Electrons at fillings 1/7, 1/3 and 1/2 of the n = 3 Landau level, near a stronger dielectric

Spin-polarized electrons on the infinite plane are confined to the n = 3 Landau level, with ν particles per flux quantum. Lengths are in magnetic lengths ℓ, and energies in e²/ℓ. A half-space with 3 times the host's permittivity begins at distance 0.8, which gives each unit charge an image −0.5. The pair potential is v(r) = 1/r − 0.5/√(r² + 2.56), with transform v̂(k) = 2π(1 − 0.5 exp(−1.6k))/k. The level's form factor is F = 1 − (3/2)x + (3/8)x² − (1/48)x³, with x = k². We bound ε, the least interaction energy per particle less the uniform mean field, in this projected model.

Bounds are rounded outwards: lower ones and their terms down, and upper ones (the trial states' energies) up. Gaps and percentages come from the printed numbers.

The guiding centres Rⱼ have a structure factor s = ⟨|Σⱼ exp(ik·Rⱼ)|²⟩/N ≥ 0, averaged over angles and without the mean density's peak. Write x = k² and [f] = ∫s f exp(−x/2) dx. A particle has on average aₘ = 2ν − 2(−1)ᵐ + [Lₘ] ≥ 0 partners of relative angular momentum m, with Laguerre's Lₘ(x). The statistics make aₘ = 0 for even m. With U = (1 − (3/2)x + (3/8)x² − (1/48)x³)² v̂/(4π), ε = ε₀ + [U]/2, where ε₀ = −½∫U exp(−x/2) dx = −0.28306, rounded down. Since s ≥ 0, any W ≤ U has [W] ≤ [U]. A certificate is a W whose moment the constraints bound from below. Interval arithmetic proves each inequality for all x > 0.

Those are the pair constraints. For three-fermion operators O, ⟨O†O + OO†⟩ ≥ 0 gives matrix conditions on the same unknowns. T2 is for a pair with odd m and a hole with angular momentum j about it, up to some m + j. Its diagonal is aₘ/4 + [ψ] ≥ 1, where ψ = 2(i!/(i + l)!) xˡ Lᵢ⁽ˡ⁾(x)² exp(−x/2), i = min(m, j) and l = |m − j|. T1 is for three particles, up to some total angular momentum, and starts with 3a₁ + a₃ ≥ 16 − 16/(3ν).

ν = 1/7. Use T2 for m = 3 and j = 4, with ψ = (1/2)x(4 − 6x + 2x² − (1/6)x³)² exp(−x/2).
W = 0.0762L₀ + 0.0255L₂ + 0.0132L₃ + 0.0323L₄ + 0.0237L₅ + 0.0555L₆ + 0.0148L₇ + 0.0188ψ = 0.2412 − 0.7749x + 1.6392x²/2 − 2.0074x³/6 + 1.5013x⁴/24 − 0.6675x⁵/120 + 0.1591x⁶/720 − 0.0148x⁷/5040 + 0.0188ψ ≤ U

x | 0.5 | 0.9 | 2 | 3.9 | 7 | 9.6 | 15
U | 0.0690 | 0.0018 | 0.1490 | 0.0362 | 0.5610 | 1.197 | 7.134
W | 0.0286 | 0.0017 | 0.1422 | 0.0358 | 0.5193 | 1.193 | 5.001

So [W] = 0.2944 − 0.4824ν + 0.0085a₃ + 0.0237a₅ + 0.0148a₇ + 0.0188(a₃/4 + [ψ] − 1), and ε ≥ −0.28306 + 0.11274 = −0.17032.

ν = 1/3. Use T2 for m = 3 and j = 0, with ψ = (1/3)x³ exp(−x/2). The optimum with pair constraints alone violates it, with a₃/4 + [ψ] = 0.673.
W = 0.0484L₀ + 0.0288L₂ + 0.00045L₃ + 0.0236L₄ + 0.0079L₅ + 0.0421L₆ + 0.0067L₇ + 0.0018ψ = 0.15795 − 0.49235x + 1.02295x²/2 − 1.25035x³/6 + 0.9291x⁴/24 − 0.4012x⁵/120 + 0.089x⁶/720 − 0.0067x⁷/5040 + 0.0018ψ ≤ U

x | 0.5 | 0.8 | 2 | 4.9 | 7 | 10.9 | 15
U | 0.0690 | 0.0004 | 0.1490 | 0.0091 | 0.5610 | 0.7472 | 7.134
W | 0.0160 | −0.0003 | 0.0739 | 0.0086 | 0.5069 | 0.7419 | 6.384

So [W] = 0.2575 − 0.3159ν + 0.0079a₅ + 0.0067a₇ + 0.0018(a₃/4 + [ψ] − 1), and ε ≥ −0.28306 + 0.07610 = −0.20696.

ν = 1/2. Use T2 for m = 5 and j = 1, with ψ = (1/60)x⁴(5 − x)² exp(−x/2). The optimum with pair constraints alone violates it, with a₅/4 + [ψ] = 0.376.
W = 0.0385L₀ + 0.0252L₂ + 0.0192L₄ + 0.0023L₅ + 0.0384L₆ + 0.005L₇ + 0.0092ψ = 0.1286 − 0.4041x + 0.8444x²/2 − 1.0428x³/6 + 0.7817x⁴/24 − 0.3377x⁵/120 + 0.0734x⁶/720 − 0.005x⁷/5040 + 0.0092ψ ≤ U

x | 0.5 | 0.8 | 2 | 4.9 | 7 | 11.4 | 15
U | 0.0690 | 0.0004 | 0.1490 | 0.0091 | 0.5610 | 0.4626 | 7.134
W | 0.0125 | −0.0003 | 0.0644 | 0.0091 | 0.5003 | 0.4594 | 6.515

So [W] = 0.2372 − 0.2572ν + 0.005a₇ + 0.0092(a₅/4 + [ψ] − 1), and ε ≥ −0.28306 + 0.05430 = −0.22876.

Upper bounds come from Hartree–Fock states. Uniform occupation gives νε₀, and each density wave adds its direct energy less its exchange.

State | ν = 1/7 | ν = 1/3 | ν = 1/2
uniform occupation | −0.0404 | −0.0943 | −0.1415
stripes | −0.1272 (period 7) | −0.1772 (period 7.1) | −0.2068 (period 7.2)
triangular Wigner crystal | −0.1430 | −0.1528 | −0.1940
triangular crystal of 2-particle bubbles | −0.1319 | −0.1700 | −0.1861
triangular crystal of 3-particle bubbles | −0.0939 | −0.1832 | −0.1975
triangular crystal of 4-particle bubbles | – | −0.1779 | −0.2038
triangular crystal of 5-particle bubbles | – | −0.1623 | −0.2033

Optimized lower bounds follow, first from the pair constraints up to a given m, and last with one group of them left out.

Constraints | ν = 1/7 | ν = 1/3 | ν = 1/2 | Time
s ≥ 0 alone | −0.2831 | −0.2831 | −0.2831 | –
m ≤ 1 | −0.2831 | −0.2831 | −0.2831 | 0.06 s
m ≤ 3 | −0.2831 | −0.2831 | −0.2831 | 0.06 s
m ≤ 5 | −0.2831 | −0.2831 | −0.2831 | 0.06 s
m ≤ 7 | −0.1701 | −0.2068 | −0.2312 | 0.1 s
m ≤ 11 | −0.1567 | −0.2050 | −0.2308 | 0.2 s
m ≤ 15 | −0.1567 | −0.2049 | −0.2307 | 0.2 s
m ≤ 19 | −0.1566 | −0.2049 | −0.2307 | 0.2 s
pairs and T1 to 15 | −0.1566 | −0.2049 | −0.2197 | 0.3 s
pairs and T2 to 4 | −0.1566 | −0.2041 | −0.2307 | 0.3 s
pairs and T2 to 10 | −0.1565 | −0.1989 | −0.2206 | 0.5 s
pairs and T1 to 15 and T2 to 16 | −0.1562 | −0.1975 | −0.2181 | 1.8 s
m ≤ 19 without the statistics' zeros | −0.1566 | −0.2051 | −0.2311 | –
m ≤ 19 without aₘ ≥ 0 | −0.1935 | −0.2134 | −0.2308 | –

With gaps relative to the best trial state's gain over uniform occupation:
At ν = 1/7, −0.1562 ≤ ε ≤ −0.1430 (13%); T1 and T2 close 2.9% of the gap that pairs leave.
At ν = 1/3, −0.1975 ≤ ε ≤ −0.1832 (16%); T1 and T2 close 34% of the gap that pairs leave.
At ν = 1/2, −0.2181 ≤ ε ≤ −0.2068 (17%); T1 and T2 close 53% of the gap that pairs leave.

The first amplitudes at the relaxations' optima are uncertified, and 0 means under 0.0005.

m | 1 | 3 | 5 | 7
pseudopotential Vₘ | 0.193 | 0.171 | 0.160 | 0.133
ν = 1/7: aₘ with pair constraints | 0.05 | 0 | 0 | 0
with T1 and T2 | 0.05 | 0 | 0 | 0
in the best trial state | 0.0006 | 0.01 | 0.10 | 0.39
ν = 1/3: aₘ with pair constraints | 1.98 | 0 | 0 | 0
with T1 and T2 | 1.54 | 0.62 | 0.15 | 0
in the best trial state | 1.51 | 0.60 | 0.45 | 0.94
ν = 1/2: aₘ with pair constraints | 1.70 | 2.80 | 0.12 | 0
with T1 and T2 | 2.05 | 1.56 | 1.26 | 0.89
in the best trial state | 2.23 | 1.44 | 1.34 | 1.63